Weighted Anderson clusters for the spin-½ Heisenberg meta-phenylene chain

Each cell n ∈ ℤ has spins aₙ, bₙ, cₙ, dₙ, fₙ and gₙ of length ½ (ħ = 1), and

H = Σₙ [aₙ·bₙ + bₙ·cₙ + cₙ·fₙ + fₙ·gₙ + aₙ·dₙ + dₙ·gₙ − 2 gₙ·aₙ₊₁].

Bound the ground-state energy per cell, e, by sharing each coupling among its copies in a finite cluster, equally and then optimally.

Gaps and percentage ranges come from the printed, rounded bounds, and the ranges are rounded outwards (lower ends down, upper ends up).

If the translates of K add up to H, then e is at least K's lowest level. All bounds are verified and rounded outwards. On the consecutive sites a₁, b₁, c₁, d₁, f₁, g₁, a₂ (written a₁…a₂), equal shares give

K = a₁·b₁ + b₁·c₁ + c₁·f₁ + f₁·g₁ + a₁·d₁ + d₁·g₁ − 2 g₁·a₂.

The sectors of K begin at −3.1273 for total spin ½ (14 multiplets), −2.474 for 3/2 (14), −0.936 for 5/2 (6) and 1 for 7/2 (1). So e ≥ −3.128.

On g₁…c₃, equal shares give

K = (1/2) (a₂·b₂ + a₃·b₃ + b₂·c₂ + b₃·c₃) + c₂·f₂ + f₂·g₂ + a₂·d₂ + d₂·g₂ − g₁·a₂ − g₂·a₃.

The lowest sectors of K begin at −3.017 for total spin 0 (42 multiplets), −3.109 for 1 (90), −2.693 for 2 (75) and −1.970 for 3 (35). So e ≥ −3.109.

The lowest multiplet has ⟨a₂·b₂⟩ = −0.401 and ⟨a₃·b₃⟩ = −0.415; ⟨b₂·c₂⟩ = −0.40 and ⟨b₃·c₃⟩ = −0.56; ⟨g₁·a₂⟩ = 0.208 and ⟨g₂·a₃⟩ = 0.181. To first order, moving part of a positive coupling to a copy with a higher mean, or of a negative coupling to a copy with a lower mean, raises the level. Optimizing and rounding gives

K = 0.96 a₂·b₂ + 0.04 a₃·b₃ + 0.98 b₂·c₂ + 0.02 b₃·c₃ + c₂·f₂ + f₂·g₂ + a₂·d₂ + d₂·g₂ − 0.96 g₁·a₂ − 1.04 g₂·a₃.

The lowest sectors of K begin at −3.049 for total spin 0, −3.0591 for 1, −3.020 for 2 and −2.371 for 3. So e ≥ −3.060. This cluster's −3.059 in the table below uses the shares before rounding.

Matrix-product states of bond dimension χ give e ≤ −2.600 (χ = 2), −2.964 (χ = 4), −3.020 (χ = 8), −3.0226 (χ = 16) and −3.0227 (χ = 32 to 48). For 13 of the 35 clusters tried, picked by their results, the table has the lower bound with equal shares, that level's total spin, and the bound with optimized shares. A gap is the distance to −3.0227 as a fraction of |e| ≈ 3.0227.

cluster | spins | states | equal shares | total spin | gap | optimized | gap | time
a₁…a₂ | 7 | 128 | −3.128 | ½ | 3.5% | −3.128 | 3.5% | 0.03 s
g₁…a₃ | 8 | 256 | −3.061 | 1 | 1.3% | −3.061 | 1.3% | 0.02 s
a₁…c₂ | 9 | 512 | −3.153 | ½ | 4.3% | −3.126 | 3.4% | 0.07 s
b₁…d₂ | 9 | 512 | −3.199 | ½ | 5.8% | −3.154 | 4.3% | 0.05 s
c₁…f₂ | 9 | 512 | −3.199 | ½ | 5.8% | −3.154 | 4.3% | 0.05 s
d₁…g₂ | 9 | 512 | −3.106 | ½ | 2.8% | −3.104 | 2.7% | 0.07 s
f₁…a₃ | 9 | 512 | −3.202 | ½ | 5.9% | −3.061 | 1.3% | 0.06 s
g₁…b₃ | 9 | 512 | −3.202 | ½ | 5.9% | −3.061 | 1.3% | 0.06 s
g₁…c₃ | 10 | 1024 | −3.109 | 1 | 2.9% | −3.059 | 1.2% | 0.08 s
c₁…a₃ | 11 | 2048 | −3.189 | ½ | 5.5% | −3.056 | 1.1% | 0.1 s
b₁…a₃ | 12 | 4096 | −3.113 | 0 | 3.0% | −3.054 | 1.0% | 0.2 s
a₁…a₃ | 13 | 8192 | −3.077 | ½ | 1.8% | −3.039 | 0.54% | 0.4 s
g₁…a₄ | 14 | 16384 | −3.047 | 1 | 0.80% | −3.0313 | 0.28% | 2 s

So −3.0313 ≤ e ≤ −3.0227. The lower bound comes from the row g₁…a₄, by a separate certificate that is not printed. The cluster b₁…d₂, which cuts a₁·b₁, a₁·d₁ on the left and c₂·f₂, d₂·g₂ on the right, leaves an optimized gap of 0.1313, which is 3.4 times the 0.0383 of f₁…a₃, which cuts c₁·f₁, d₁·g₁ on the left and a₃·b₃, a₃·d₃ on the right. On c₁…a₃ optimizing gains 0.133. With the rest kept equal, reweighting cₙ·fₙ, fₙ·gₙ and dₙ·gₙ alone recovers 99% of the unrounded gain; gₙ·aₙ₊₁ alone, 15% (separate gains need not add up).

On g₁…a₄, the rounded shares below, listed from left to right, prove e ≥ −3.0314. This cluster's −3.0313 in the table above uses the shares before rounding. At the optimum, some state of the lowest level gives all copies of a term one mean. The means are uncertified.

term | copies' means at equal shares | new shares | common mean at the optimum | trial state
aₙ·bₙ | −0.43, −0.44 | 0.28, 0.72 | −0.426 | −0.429
bₙ·cₙ | −0.47, −0.47 | 0.41, 0.59 | −0.467 | −0.468
cₙ·fₙ | −0.47, −0.47 | 0.59, 0.41 | −0.467 | −0.468
fₙ·gₙ | −0.44, −0.43 | 0.72, 0.28 | −0.426 | −0.429
aₙ·dₙ | −0.43, −0.45 | 0.38, 0.62 | −0.440 | −0.438
dₙ·gₙ | −0.45, −0.43 | 0.62, 0.38 | −0.440 | −0.438
gₙ·aₙ₊₁ | 0.21, 0.15, 0.21 | −0.31, −1.38, −0.31 | 0.182 | 0.177

The classical energy is −2, so fluctuations deepen it by 51.1 to 51.6%. Linear spin-wave theory gives −2.8413, above [−3.0313, −3.0227].

With coupling J on gₙ·aₙ₊₁, the cluster g₁…c₃ has these rounded best shares. The upper bounds use χ ≤ 16.

J | equal-share bound | shares of aₙ·bₙ | bₙ·cₙ | gₙ·aₙ₊₁ | e ≥ | e ≤
−0.5 | −2.873 | 1, 0 | 1, 0 | −0.25, −0.25 | −2.8272 | −2.8217
−1 | −2.935 | 1, 0 | 1, 0 | −0.5, −0.5 | −2.887 | −2.870
−3 | −3.316 | 1, 0 | 1, 0 | −1.5, −1.5 | −3.268 | −3.214
−4 | −3.537 | 1, 0 | 1, 0 | −2, −2 | −3.491 | −3.426